The best order of 4 unequal line charges on a ring

4 classical particles move on a circle of radius 1: 1 of kind A (charge q = 1), 1 of kind B (charge q = 2) and 2 of kind C (charge q = 9). A pair at chord distance r adds −qq′ ln r. Find the order in the ground state, and enclose its energy E₀.

Bounds, including the cost of other orders, are rounded outwards (lower ones down, upper ones up), and the closest rival's energy down and its slack up. Percentages come from the printed bounds.

Clusters first. Each pair is best off diametrically opposite, which gives AB 1 × (−1.3863), AC 2 × (−6.2383), BC 2 × (−12.4766), CC 1 × (−56.1449). So E₀ ≥ −94.97. The sum of a triple's three such pair energies has the minimum (certified as below) ABC −17.882 (×2), ACC −62.834 (×1), BCC −70.267 (×1). Each pair lies in 2 triples, and dividing the total by 2 gives E₀ ≥ −84.44.

In a fixed cyclic order a pair's angle θ stays between 0 and 2π, and with r = 2 sin(θ/2) its energy has a second derivative of at least (1/4)qq′. Under shifts δ with Σqδ = 0, the pairs' Taylor terms ½ × (1/4)qq′(δ − δ′)² add up to (21/8)Σqδ², as Σq = 21. So trial angles with net torques G (per radian) bound their whole order by E ≥ E_trial − Σ (2/21)G²/q. Take ACBC at 0, 85, 180, 275 degrees. For each later particle, a row gives the distance, the pair energy and the torque on that particle, each calculated from the angles.
A₁ | 1.351, −2.7088, 4.911 | 2, −1.3863, 0 | 1.351, −2.7088, −4.911
C₂ | 1.475, −6.9904, 8.247 | 1.992, −55.8361, −3.543
B₃ | 1.475, −6.9904, 8.247
particle | G | slack
A₁ | 0 | 0
C₂ | 0.207 | 0.00045
B₃ | 0 | 0
C₄ | −0.207 | 0.00045
The rows' pair energies sum to −6.8039 − 62.8265 − 6.9904. The minimum for ACBC is therefore in [−76.6218, −76.6208].

trial for ACBC | lower | upper | gap/(Σ_pairs qq′)
equal spacing | −76.68 | −76.24 | 0.32%
equilibrium rounded to 5° | −76.62174 | −76.62083 | 0.00066%
equilibrium rounded to 1° | −76.62174 | −76.62083 | 0.00066%
equilibrium rounded to 0.1° | −76.6216261 | −76.6216186 | 5.5×10⁻⁶%
Here Σ_pairs qq′ = 137. Measured from the final upper bound, the cluster bounds leave 13% and 5.7%.

The closest rival, ABCC, taken at 0, 35, 130, 280, has the torques 0.093, 0.658, −0.507, −0.245, so it can't go below its energy less its slack, −76.335 − 0.025 = −76.36. Certifying all 2 orders (up to rotation and reflection) at their equilibria, in interval arithmetic, took under 0.01 s.
rank | order | spacings, each to the nearest degree | E, at least
1 | ACBC | 85, 95, 95, 85 | −76.6216251
2 | ABCC | 36, 93, 150, 81 | −76.349
The first equilibrium's energy is at most −76.6216250. So −76.6216251 ≤ E₀ ≤ −76.6216250, and the ground state is ACBC. Any inequivalent order costs at least 0.27 more, about 0.20% of Σ_pairs qq′.